Quantum Max Cut on a 4-regular triangle-free graph with 11 vertices and 22 edges, with weights

On 11 qubits, hᵢⱼ = (1 − SWAPᵢⱼ)/2 projects on a singlet. Bound the top eigenvalue λ of Σ w hᵢⱼ over the 22 edges:
w = 3 on 1–2, 1–4, 3–7, 5–8, 6–9, 10–11
w = 2 on 2–3, 2–5, 3–4, 3–11, 4–5, 5–6, 7–8, 7–10, 8–9
w = 1 on 1–6, 1–11, 2–10, 4–9, 6–7, 8–11, 9–10

Bounds are rounded outwards (lower ones down, upper ones up). Percentages come from the printed bounds, and the share of λ that the matching achieves is rounded down.

Any state's score bounds λ from below. A maximum cut, {1,3,5,9,10} | {2,4,6,7,8,11}, misses 6–7, 7–8, 8–11, 9–10, and scores 38/2 as a product state. Singlets on the matching 1–4, 3–7, 5–8, 6–9, 10–11 leave 1/4 on the other edges, and score 15 + 28/4 = 22.

From above, a star of d edges has Σh ≤ (d+1)/2, so the positive parts of 2⟨h⟩ − 1 form a fractional matching. Its dual, yᵢ + yⱼ ≥ w with y = 3 on {1,9,10}, 2 on {3,5} and 1 on {7,8} (0 elsewhere), gives λ ≤ (43 + 15)/2 = 29.

Squares of Hermitian operators are nonnegative, and expand by h² = h and {hᵢⱼ, hᵢₖ} = (hᵢⱼ + hᵢₖ − hⱼₖ)/2. Images are under (2 4)(3 5)(6 11)(7 8)(9 10).
  (8 − 5(h₁,₂ + h₁,₄) − (h₁,₆ + h₁,₁₁))² = 64 − 37.5(h₁,₂ + h₁,₄) − 9.5(h₁,₆ + h₁,₁₁) − 12.5h₂,₄ − 2.5(h₂,₆ + h₂,₁₁ + h₄,₆ + h₄,₁₁) − 0.5h₆,₁₁, weight 23
  (7 − 3(h₂,₃ + h₃,₄ + h₃,₇) − 2h₃,₁₁)² = 49 − 21(h₂,₃ + h₃,₄ + h₃,₇) − 15h₃,₁₁ − 4.5(h₂,₄ + h₂,₇ + h₄,₇) − 3(h₂,₁₁ + h₄,₁₁ + h₇,₁₁), weight 27, 2 images
  (7 − h₁,₆ − 3h₅,₆ − 2h₆,₇ − 5h₆,₉)² = 49 − 8h₁,₆ − 21h₅,₆ − 15h₆,₇ − 30h₆,₉ − 1.5h₁,₅ − h₁,₇ − 2.5h₁,₉ − 3h₅,₇ − 7.5h₅,₉ − 5h₇,₉, weight 8, 2 images
  (4 − 2(h₃,₇ + h₇,₈) − (h₆,₇ + h₇,₁₀))² = 16 − 8(h₃,₇ + h₇,₈) − 4.5(h₆,₇ + h₇,₁₀) − (h₃,₆ + h₃,₁₀ + h₆,₈ + h₈,₁₀) − 2h₃,₈ − 0.5h₆,₁₀, weight 36, 2 images
  (8 − 2h₂,₁₀ − 3h₇,₁₀ − h₉,₁₀ − 5h₁₀,₁₁)² = 64 − 19h₂,₁₀ − 27h₇,₁₀ − 10h₉,₁₀ − 40h₁₀,₁₁ − 3h₂,₇ − h₂,₉ − 5h₂,₁₁ − 1.5h₇,₉ − 7.5h₇,₁₁ − 2.5h₉,₁₁, weight 15, 2 images
The weighted sum is ≥ 0, with constant 23×64 + 2×27×49 + 2×8×49 + 2×36×16 + 2×15×64 = 7974. Dropping non-edges, each coefficient of −h should reach 285w:
  1–2, 1–4: 23×37.5 = 862.5
  1–6, 1–11: 23×9.5 + 8×8 = 282.5, short by 2.5 each
  2–3, 4–5: 27×21 = 567, short by 3 each
  2–5, 3–4: 27×21 = 567, short by 3 each
  2–10, 4–9: 15×19 = 285
  3–7, 5–8: 27×21 + 36×8 = 855
  3–11, 5–6: 27×15 + 8×21 = 573
  6–7, 8–11: 8×15 + 36×4.5 = 282, short by 3 each
  6–9, 10–11: 8×30 + 15×40 = 840, short by 15 each
  7–8: 2×36×8 = 576
  7–10, 8–9: 36×4.5 + 15×27 = 567, short by 3 each
  9–10: 2×15×10 = 300
Since h ≤ 1, λ ≤ (7974 + 59)/285 < 28.1860.

Diagonalization certifies 25.6387 ≤ λ ≤ 25.6388. Measured from the lower end, the stars are 13% off and these squares 9.9%. At level k of a hierarchy, a semidefinite program finds the best sum of squares of degree-k polynomials in Paulis or swaps:
  Pauli level 1 (30 moments): λ ≤ 38.2080, 49% off
  swap level 1 (540 moments, 0.1 s): λ ≤ 26.3780, 2.9% off
  Pauli level 2 (540 moments, 0.4 s): λ ≤ 26.0474, 1.6% off

Uncertified ⟨h⟩ at swap level 1 (in brackets, the top eigenstate), for one edge of each symmetry class: 0.73 (0.72) on 1–2, 0.38 (0.40) on 1–6, 0.58 (0.49) on 2–3, 0.51 (0.46) on 2–5, 0.42 (0.39) on 2–10, 0.66 (0.76) on 3–7, 0.58 (0.59) on 3–11, 0.42 (0.31) on 6–7, 0.82 (0.81) on 6–9, 0.58 (0.34) on 7–8, 0.61 (0.63) on 7–10, 0.37 (0.37) on 9–10. The relaxation puts 17.821 on the 55 pairs within {1…11}, where a total spin ≥ 1/2 allows (11 − 1)(11 + 3)/8 = 17.5. That constraint alone gives 26.0867, closing 39% of the gap.

Total spin 11/2 scores 0. For each lower total spin S, the top eigenvalue, and its bound from swap level 1 with ⟨hS²⟩ = S(S+1)⟨h⟩ imposed:
  S = 9/2, irrep [10,1], dimension 11 − 1 = 10: 7.552; bound 7.656
  S = 7/2, irrep [9,2], dimension 55 − 11 = 44: 13.848; bound 14.659
  S = 5/2, irrep [8,3], dimension 165 − 55 = 110: 19.124; bound 20.139
  S = 3/2, irrep [7,4], dimension 330 − 165 = 165: 22.742; bound 23.916
  S = 1/2, irrep [6,5], dimension 462 − 330 = 132: 25.639; bound 26.073
Only S = 1/2 has a bound reaching λ.

By the printed squares alone, the matching achieves 22/28.1860 ≥ 78.0% of λ.